A lower bound worked in full for H₃SiAsH₂, (4e, 4o)

The model geometry is Cs, with these bond lengths in Å: Si–As 2.37; Si–H1, Si–H3 1.49; Si–H2 1.49; As–H4, As–H5 1.52. Angles: H2–Si–As 114°, H1–Si–As 108°, H4–As–Si 92°. Dihedrals: H2–Si–As–H4 −46°, H1–Si–As–H4 75°, H3–Si–As–H4 −167°. H is the Coulomb Hamiltonian of 4 electrons in the 4 natural orbitals of a ¹A′ CASSCF/cc-pVDZ solution, with 24 inner orbitals (18 a′, 6 a″) kept full.

Orbitals (Cs labels; main atomic weights):
1 (a′): σ(As–H); As 4p 52%, H4/H5 1s 44%
2 (a″): σ(As–H); H4/H5 1s 53%, As 4p 45%
3 (a″): σ*(As–H); As 4p 51%, H4/H5 1s 45%
4 (a′): σ*(As–H); H4/H5 1s 48%, As 4p 34%

With E_pq = Σ_σ a†_pσ a_qσ, and leaving out the constant energy of the nuclei and inner orbitals, H = Σ h_pq E_pq + ½ Σ (pq|rs)(E_pq E_rs − δ_qr E_ps). The integrals below, rounded to whole millihartrees (mEh), define this finite model, whose lower bounds say nothing about the continuum. Those not related to them by permutation symmetry are zero.
h₁₁ = −1617, h₂₂ = −1593, h₃₃ = −1033, h₄₄ = −1043, h₁₄ = −5, h₂₃ = −62
(11|11) = 412, (22|22) = 414, (33|33) = 405, (44|44) = 457, (11|22) = 396, (11|33) = 379, (11|44) = 420, (22|33) = 396, (22|44) = 414, (33|44) = 405
(12|12) = 109, (13|13) = 59, (14|14) = 76, (23|23) = 85, (24|24) = 75, (34|34) = 108
(11|14) = 11, (11|23) = 45, (12|13) = 66, (12|24) = 73, (12|34) = 99, (13|24) = 63, (13|34) = 72, (14|22) = 35, (14|23) = 63, (14|33) = 33, (14|44) = 31, (22|23) = 38, (23|33) = 27, (23|44) = 63, (24|34) = 81

Enclose its lowest singlet energy E by a trial state and a certificate short enough to check.

Energy bounds are rounded outwards (lower ones down, upper ones up), and floors on eigenvalues and the certificate's constant are rounded down. Gaps come from the printed energies.

The determinant Φ with occupations |2200⟩ has E₀ = 2h₁₁ + 2h₂₂ + (11|11) + (22|22) + 4(11|22) − 2(12|12) = −4228. These orthogonal functions have its spin:
E₃₂²Φ/2, with coupling to Φ (23|23) = 85, lies −2h₂₂ + 2h₃₃ − (22|22) + (33|33) − 4(11|22) + 4(11|33) + 2(12|12) − 2(13|13) = 1143 above it
E₃₁E₄₂Φ, with squared norm 4 and coupling to Φ 4(13|24) − 2(14|23) = 126
E₄₁²Φ/2, with coupling to Φ (14|14) = 76
E₄₂²Φ/2, with coupling to Φ (24|24) = 75
E₃₁²Φ/2, with coupling to Φ (13|13) = 59
On Φ and these, H − E₀ has the lower triangle [0; 85, 1143; 126, −324, 5188; 76, 0, −324, 1333; 75, 108, 54, 109, 1305; 59, 109, 54, 108, 0, 1209]. The coefficients 1, −0.07, −0.03, −0.06, −0.04, −0.04 give E ≤ −4228 − 20.2201/1.0153 ≤ −4247.91. Full CI, which is numerically exact, gives E ≤ −4260.004, so the correlation energy E₀ − E is 32.004 mEh.

On 4 electrons, H is a sum over pairs of K = (h + h′)/3 + v, where h and h′ act on the pair's two electrons and v is their repulsion. A singlet has on average 3 singlet and 3 triplet pairs. Each costs at least K's lowest eigenvalue for its spin (the D condition). The normalized pair 11 has 2×(−1617)/3 + 412 = −666.0, and 12 has (−1617 − 1593)/3 + 396 ± 109. Here are K's blocks, as rounded lower triangles, each with a floor on its eigenvalues that was proved by exact elimination.
Singlet 11, 14, 22, 23, 33, 44: [−666.0; 13.2, −390.7; 109.0, 103.2, −648.0; 93.3, 162.0, 24.5, −394.3; 59.0, 101.8, 85.0, 9.0, −283.7; 76.0, 41.5, 75.0, 114.6, 108.0, −238.3] ≥ −793.4
Singlet 12, 13, 24, 34: [−565.0; 90.3, −445.3; 106.3, 162.0, −389.7; 126.0, 103.3, 123.3, −179.0] ≥ −628.4
Triplet 12, 13, 24, 34: [−783.0; −41.7, −563.3; 39.7, 36.0, −539.7; 0, 40.7, −38.7, −395.0] ≥ −799.4
Triplet 14, 23: [−542.7; 36.0, −564.3] ≥ −591.1
So E ≥ −3×793.4 − 3×799.4 = −4778.4, a gap of 1620% of the correlation energy.

Holes give the Q condition. The full shell has the Fock elements F₁₁ = −1617 + 412 + 2×396 − 109 + 2×379 − 59 + 2×420 − 76 = 941, F₂₂ = −1593 + 414 + 2×396 − 109 + 2×396 − 85 + 2×414 − 75 = 964, F₃₃ = −1033 + 405 + 2×379 − 59 + 2×396 − 85 + 2×405 − 108 = 1480, F₄₄ = −1043 + 457 + 2×420 − 76 + 2×414 − 75 + 2×405 − 108 = 1633, F₁₄ = 28 and F₂₃ = 72, and the energy tr(h + F) = −268. Its 4 holes have −F for h and the same repulsion, and form 3 singlet and 3 triplet pairs.
Singlet 11, 14, 22, 23, 33, 44: [−215.3; 2.4, −362.0; 109.0, 103.2, −228.7; 93.3, 162.0, 19.8, −333.7; 59.0, 101.8, 85.0, 4.2, −581.7; 76.0, 30.6, 75.0, 114.6, 108.0, −631.7] ≥ −753.2
Singlet 12, 13, 24, 34: [−130.0; 87.0, −369.0; 98.7, 162.0, −376.7; 126.0, 95.7, 120.0, −524.7] ≥ −601.7
Triplet 12, 13, 24, 34: [−348.0; −45.0, −487.0; 47.3, 36.0, −526.7; 0, 48.3, −42.0, −740.7] ≥ −760.4
Triplet 14, 23: [−514.0; 36.0, −503.7] ≥ −545.3
So E ≥ −268 − 3×753.2 − 3×760.4 = −4808.8, a gap of 1715%.

Subtracting squares first does better. Let γ_pq = ⟨E_pq⟩ and Γ_pq,rs = Σ_στ ⟨a†_pσ a†_qτ a_sτ a_rσ⟩ = Γ_qp,sr = Γ_rs,pq in a real state, so that ⟨H⟩ = Σ h_pq γ_pq + ½ Σ (pr|qs) Γ_pq,rs. ‖B‖² is ⟨B†B⟩ summed over any spin components, P†_pq = a†_p↑a†_q↓ + a†_q↑a†_p↓ (one term if p = q), and σ_pq = a†_p σ a_q with Pauli's matrices.
s₁ = ‖P†₁₂ + 0.89P†₁₃ + 0.81P†₂₄ + 0.11P†₃₄‖² = 4.9206 − 1.7921γ₁₁ − 1.6561γ₂₂ − 0.8042γ₃₃ − 0.6682γ₄₄ − 1.8158γ₁₄ − 1.9582γ₂₃ + Γ₁₂,₁₂ + Γ₁₂,₂₁ + 0.7921Γ₁₃,₁₃ + 0.7921Γ₁₃,₃₁ + 0.6561Γ₂₄,₂₄ + 0.6561Γ₂₄,₄₂ + 0.0121Γ₃₄,₃₄ + 0.0121Γ₃₄,₄₃ + 1.78Γ₁₂,₁₃ + 1.62Γ₁₂,₂₄ + 1.78Γ₁₂,₃₁ + 0.22Γ₁₂,₃₄ + 1.62Γ₁₂,₄₂ + 0.22Γ₁₂,₄₃ + 1.4418Γ₁₃,₂₄ + 0.1958Γ₁₃,₃₄ + 1.4418Γ₁₃,₄₂ + 0.1958Γ₁₃,₄₃ + 0.1782Γ₂₄,₃₄ + 0.1782Γ₂₄,₄₃
s₂ = ‖P†₂₂ + 0.95P†₁₁ + 0.14P†₄₄ + 0.13P†₃₃‖² = 1.939 − 0.9025γ₁₁ − γ₂₂ − 0.0169γ₃₃ − 0.0196γ₄₄ + 0.45125Γ₁₁,₁₁ + 0.5Γ₂₂,₂₂ + 0.00845Γ₃₃,₃₃ + 0.0098Γ₄₄,₄₄ + 0.95Γ₁₁,₂₂ + 0.1235Γ₁₁,₃₃ + 0.133Γ₁₁,₄₄ + 0.13Γ₂₂,₃₃ + 0.14Γ₂₂,₄₄ + 0.0182Γ₃₃,₄₄
s₃ = ‖P†₁₄ + 0.81P†₂₃ + 0.67P†₂₂ + 0.08P†₃₃‖² = 3.7675 − γ₁₁ − 1.105γ₂₂ − 0.6625γ₃₃ − γ₄₄ − 1.215γ₂₃ + Γ₁₄,₁₄ + Γ₁₄,₄₁ + 0.22445Γ₂₂,₂₂ + 0.6561Γ₂₃,₂₃ + 0.6561Γ₂₃,₃₂ + 0.0032Γ₃₃,₃₃ + 1.34Γ₁₄,₂₂ + 1.62Γ₁₄,₂₃ + 1.62Γ₁₄,₃₂ + 0.16Γ₁₄,₃₃ + 1.0854Γ₂₂,₂₃ + 0.0536Γ₂₂,₃₃ + 0.1296Γ₂₃,₃₃
s₄ = ‖P†₁₂ − 0.9P†₁₃ − 0.27P†₂₄ + 0.1P†₃₄‖² = 3.7858 − 1.81γ₁₁ − 1.0729γ₂₂ − 0.82γ₃₃ − 0.0829γ₄₄ + 0.72γ₁₄ + 1.854γ₂₃ + Γ₁₂,₁₂ + Γ₁₂,₂₁ + 0.81Γ₁₃,₁₃ + 0.81Γ₁₃,₃₁ + 0.0729Γ₂₄,₂₄ + 0.0729Γ₂₄,₄₂ + 0.01Γ₃₄,₃₄ + 0.01Γ₃₄,₄₃ − 1.8Γ₁₂,₁₃ − 0.54Γ₁₂,₂₄ − 1.8Γ₁₂,₃₁ + 0.2Γ₁₂,₃₄ − 0.54Γ₁₂,₄₂ + 0.2Γ₁₂,₄₃ + 0.486Γ₁₃,₂₄ − 0.18Γ₁₃,₃₄ + 0.486Γ₁₃,₄₂ − 0.18Γ₁₃,₄₃ − 0.054Γ₂₄,₃₄ − 0.054Γ₂₄,₄₃
s₅ = ‖P†₂₃ + 0.71P†₁₄ + 0.64P†₁₁ + 0.07P†₄₄‖² = 3.4227 − 0.9137γ₁₁ − γ₂₂ − γ₃₃ − 0.509γ₄₄ − 1.0082γ₁₄ + 0.2048Γ₁₁,₁₁ + 0.5041Γ₁₄,₁₄ + 0.5041Γ₁₄,₄₁ + Γ₂₃,₂₃ + Γ₂₃,₃₂ + 0.00245Γ₄₄,₄₄ + 0.9088Γ₁₁,₁₄ + 1.28Γ₁₁,₂₃ + 0.0448Γ₁₁,₄₄ + 1.42Γ₁₄,₂₃ + 1.42Γ₁₄,₃₂ + 0.0994Γ₁₄,₄₄ + 0.14Γ₂₃,₄₄
s₆ = ‖σ₂₃ + 0.91σ₁₄ − 0.13σ₃₂ − 0.12σ₄₁‖² = 0.0432γ₁₁ + 0.0507γ₂₂ + 3γ₃₃ + 2.4843γ₄₄ − 1.685Γ₁₄,₁₄ − 0.8425Γ₁₄,₄₁ − 2.0338Γ₂₃,₂₃ − 1.0169Γ₂₃,₃₂ + 0.6552Γ₁₁,₄₄ + 0.9532Γ₁₂,₃₄ + 0.4766Γ₁₂,₄₃ − 3.7024Γ₁₃,₂₄ − 1.8512Γ₁₃,₄₂ + 0.78Γ₂₂,₃₃
s₇ = ‖σ₂₄ + 0.9σ₁₃ − 0.11σ₄₂ − 0.09σ₃₁‖² = 0.0243γ₁₁ + 0.0363γ₂₂ + 2.43γ₃₃ + 3γ₄₄ − 1.6362Γ₁₃,₁₃ − 0.8181Γ₁₃,₃₁ − 2.0242Γ₂₄,₂₄ − 1.0121Γ₂₄,₄₂ + 0.486Γ₁₁,₃₃ + 0.378Γ₁₂,₃₄ + 0.756Γ₁₂,₄₃ − 3.6396Γ₁₄,₂₃ − 1.8198Γ₁₄,₃₂ + 0.66Γ₂₂,₄₄
s₈ = ‖E₂₃ + 0.74E₁₄ + 0.15E₃₂ + 0.14E₄₁‖² = 0.0196γ₁₁ + 0.0225γ₂₂ + γ₃₃ + 0.5476γ₄₄ + 0.5672Γ₁₄,₄₁ + 1.0225Γ₂₃,₃₂ + 0.2072Γ₁₁,₄₄ + 0.502Γ₁₂,₄₃ + 1.522Γ₁₃,₄₂ + 0.3Γ₂₂,₃₃
s₉ = ‖P†₂₄ − 0.6P†₁₃ − 0.27P†₁₂ − 0.02P†₃₄‖² = 2.8666 − 0.4329γ₁₁ − 1.0729γ₂₂ − 0.3604γ₃₃ − 1.0004γ₄₄ + 0.516γ₁₄ − 0.284γ₂₃ + 0.0729Γ₁₂,₁₂ + 0.0729Γ₁₂,₂₁ + 0.36Γ₁₃,₁₃ + 0.36Γ₁₃,₃₁ + Γ₂₄,₂₄ + Γ₂₄,₄₂ + 0.0004Γ₃₄,₃₄ + 0.0004Γ₃₄,₄₃ + 0.324Γ₁₂,₁₃ − 0.54Γ₁₂,₂₄ + 0.324Γ₁₂,₃₁ + 0.0108Γ₁₂,₃₄ − 0.54Γ₁₂,₄₂ + 0.0108Γ₁₂,₄₃ − 1.2Γ₁₃,₂₄ + 0.024Γ₁₃,₃₄ − 1.2Γ₁₃,₄₂ + 0.024Γ₁₃,₄₃ − 0.04Γ₂₄,₃₄ − 0.04Γ₂₄,₄₃

In ⟨H⟩ − 92.9s₁ − 112s₂ − 94s₃ − 25.7s₄ − 89s₅ − 55.1s₆ − 60.5s₇ − 7s₈ − 5s₉, these coefficients change:
constant: −4.9206×92.9 − 1.939×112 − 3.7675×94 − 3.7858×25.7 − 3.4227×89 − 2.8666×5 ≥ −1444.69
γ₁₁: −1617 + 1.7921×92.9 + 0.9025×112 + 94 + 1.81×25.7 + 0.9137×89 − 0.0432×55.1 − 0.0243×60.5 − 0.0196×7 + 0.4329×5 ≈ −1129.42
γ₂₂: −1593 + 1.6561×92.9 + 112 + 1.105×94 + 1.0729×25.7 + 89 − 0.0507×55.1 − 0.0363×60.5 − 0.0225×7 + 1.0729×5 ≈ −1106.49
γ₃₃: −1033 + 0.8042×92.9 + 0.0169×112 + 0.6625×94 + 0.82×25.7 + 89 − 3×55.1 − 2.43×60.5 − 7 + 0.3604×5 ≈ −1101.56
γ₄₄: −1043 + 0.6682×92.9 + 0.0196×112 + 94 + 0.0829×25.7 + 0.509×89 − 2.4843×55.1 − 3×60.5 − 0.5476×7 + 1.0004×5 ≈ −1154.51
γ₁₄: −10 + 1.8158×92.9 − 0.72×25.7 + 1.0082×89 − 0.516×5 ≈ 227.33
γ₂₃: −124 + 1.9582×92.9 + 1.215×94 − 1.854×25.7 + 0.284×5 ≈ 125.9
Γ₁₁,₁₁: 206 − 0.45125×112 − 0.2048×89 ≈ 137.23
Γ₁₂,₁₂: 396 − 92.9 − 25.7 − 0.0729×5 ≈ 277.04
Γ₁₂,₂₁: 109 − 92.9 − 25.7 − 0.0729×5 ≈ −9.96
Γ₁₃,₁₃: 379 − 0.7921×92.9 − 0.81×25.7 + 1.6362×60.5 − 0.36×5 ≈ 381.79
Γ₁₃,₃₁: 59 − 0.7921×92.9 − 0.81×25.7 + 0.8181×60.5 − 0.36×5 ≈ 12.29
Γ₁₄,₁₄: 420 − 94 − 0.5041×89 + 1.685×55.1 ≈ 373.98
Γ₁₄,₄₁: 76 − 94 − 0.5041×89 + 0.8425×55.1 − 0.5672×7 ≈ −20.41
Γ₂₂,₂₂: 207 − 0.5×112 − 0.22445×94 ≈ 129.9
Γ₂₃,₂₃: 396 − 0.6561×94 − 89 + 2.0338×55.1 ≈ 357.39
Γ₂₃,₃₂: 85 − 0.6561×94 − 89 + 1.0169×55.1 − 1.0225×7 ≈ −16.8
Γ₂₄,₂₄: 414 − 0.6561×92.9 − 0.0729×25.7 + 2.0242×60.5 − 5 ≈ 468.64
Γ₂₄,₄₂: 75 − 0.6561×92.9 − 0.0729×25.7 + 1.0121×60.5 − 5 ≈ 68.41
Γ₃₃,₃₃: 202.5 − 0.00845×112 − 0.0032×94 ≈ 201.25
Γ₃₄,₃₄: 405 − 0.0121×92.9 − 0.01×25.7 − 0.0004×5 ≈ 403.62
Γ₃₄,₄₃: 108 − 0.0121×92.9 − 0.01×25.7 − 0.0004×5 ≈ 106.62
Γ₄₄,₄₄: 228.5 − 0.0098×112 − 0.00245×89 ≈ 227.18
Γ₁₁,₁₄: 22 − 0.9088×89 ≈ −58.88
Γ₁₁,₂₂: 109 − 0.95×112 = 2.6
Γ₁₁,₂₃: 132 − 1.28×89 = 18.08
Γ₁₁,₃₃: 59 − 0.1235×112 − 0.486×60.5 ≈ 15.77
Γ₁₁,₄₄: 76 − 0.133×112 − 0.0448×89 − 0.6552×55.1 − 0.2072×7 ≈ 19.56
Γ₁₂,₁₃: 90 − 1.78×92.9 + 1.8×25.7 − 0.324×5 ≈ −30.72
Γ₁₂,₂₄: 146 − 1.62×92.9 + 0.54×25.7 + 0.54×5 = 12.08
Γ₁₂,₃₁: 132 − 1.78×92.9 + 1.8×25.7 − 0.324×5 ≈ 11.28
Γ₁₂,₃₄: 126 − 0.22×92.9 − 0.2×25.7 − 0.9532×55.1 − 0.378×60.5 − 0.0108×5 ≈ 24.98
Γ₁₂,₄₂: 70 − 1.62×92.9 + 0.54×25.7 + 0.54×5 = −63.92
Γ₁₂,₄₃: 126 − 0.22×92.9 − 0.2×25.7 − 0.4766×55.1 − 0.756×60.5 − 0.502×7 − 0.0108×5 ≈ 24.86
Γ₁₃,₂₄: 198 − 1.4418×92.9 − 0.486×25.7 + 3.7024×55.1 + 1.2×5 ≈ 261.57
Γ₁₃,₃₄: 144 − 0.1958×92.9 + 0.18×25.7 − 0.024×5 ≈ 130.32
Γ₁₃,₄₂: 126 − 1.4418×92.9 − 0.486×25.7 + 1.8512×55.1 − 1.522×7 + 1.2×5 ≈ 76.91
Γ₁₃,₄₃: 66 − 0.1958×92.9 + 0.18×25.7 − 0.024×5 ≈ 52.32
Γ₁₄,₂₂: 146 − 1.34×94 = 20.04
Γ₁₄,₂₃: 198 − 1.62×94 − 1.42×89 + 3.6396×60.5 ≈ 139.54
Γ₁₄,₃₂: 126 − 1.62×94 − 1.42×89 + 1.8198×60.5 ≈ −42.56
Γ₁₄,₃₃: 144 − 0.16×94 = 128.96
Γ₁₄,₄₄: 62 − 0.0994×89 ≈ 53.15
Γ₂₂,₂₃: 76 − 1.0854×94 ≈ −26.03
Γ₂₂,₃₃: 85 − 0.13×112 − 0.0536×94 − 0.78×55.1 − 0.3×7 ≈ 20.32
Γ₂₂,₄₄: 75 − 0.14×112 − 0.66×60.5 = 19.39
Γ₂₃,₃₃: 54 − 0.1296×94 ≈ 41.82
Γ₂₃,₄₄: 162 − 0.14×89 = 149.54
Γ₂₄,₃₄: 126 − 0.1782×92.9 + 0.054×25.7 + 0.04×5 ≈ 111.03
Γ₂₄,₄₃: 162 − 0.1782×92.9 + 0.054×25.7 + 0.04×5 ≈ 147.03
Γ₃₃,₄₄: 108 − 0.0182×112 ≈ 105.96
Sharing each, unrounded, among its equal moments gives new integrals, and a new K.
Singlet 11, 14, 22, 23, 33, 44: [−478.48; 11.95, −407.75; 2.60, 14.17, −477.85; 12.78, 48.49, 11.27, −395.43; 15.77, 91.19, 20.32, 59.24, −331.87; 19.56, 91.17, 19.39, 105.74, 105.96, −315.31] ≥ −480.95
Singlet 12, 13, 24, 34: [−478.23; 11.26, −349.58; 11.97, 169.24, −216.62; 24.92, 129.21, 150.02, −241.79] ≥ −480.92
Triplet 12, 13, 24, 34: [−458.30; −0.02, −374.17; 0.11, 92.33, −353.43; 0.06, 1.11, 2.98, −455.02] ≥ −458.31
Triplet 14, 23: [−366.92; 91.05, −361.83] ≥ −455.47
So E ≥ −1444.69 − 3×480.95 − 3×458.31 = −4262.47, a gap of 7.7%, and with the short trial state −4262.47 ≤ E ≤ −4247.91.

What each square buys, with the weights optimized afresh each time:
square | E ≥ with those up to it | E ≥ with all but it
s₁ | −4519 | −4495
s₂ | −4363.8 | −4470
s₃ | −4350.2 | −4322.8
s₄ | −4334.8 | −4309.6
s₅ | −4303.6 | −4309.2
s₆ | −4288.4 | −4287.5
s₇ | −4264.6 | −4287.7
s₈ | −4263.8 | −4263.8
s₉ | −4262.3 | −4263.8

A semidefinite program over all squares of aa, a†a† and a†a (DQG) certifies −4260.577 (a gap of 1.8%, in 0.04 s). Adding T1 and T2′, the sums of two squares of cubic operators whose three-electron terms cancel, gives −4260.005 (exact but for rounding).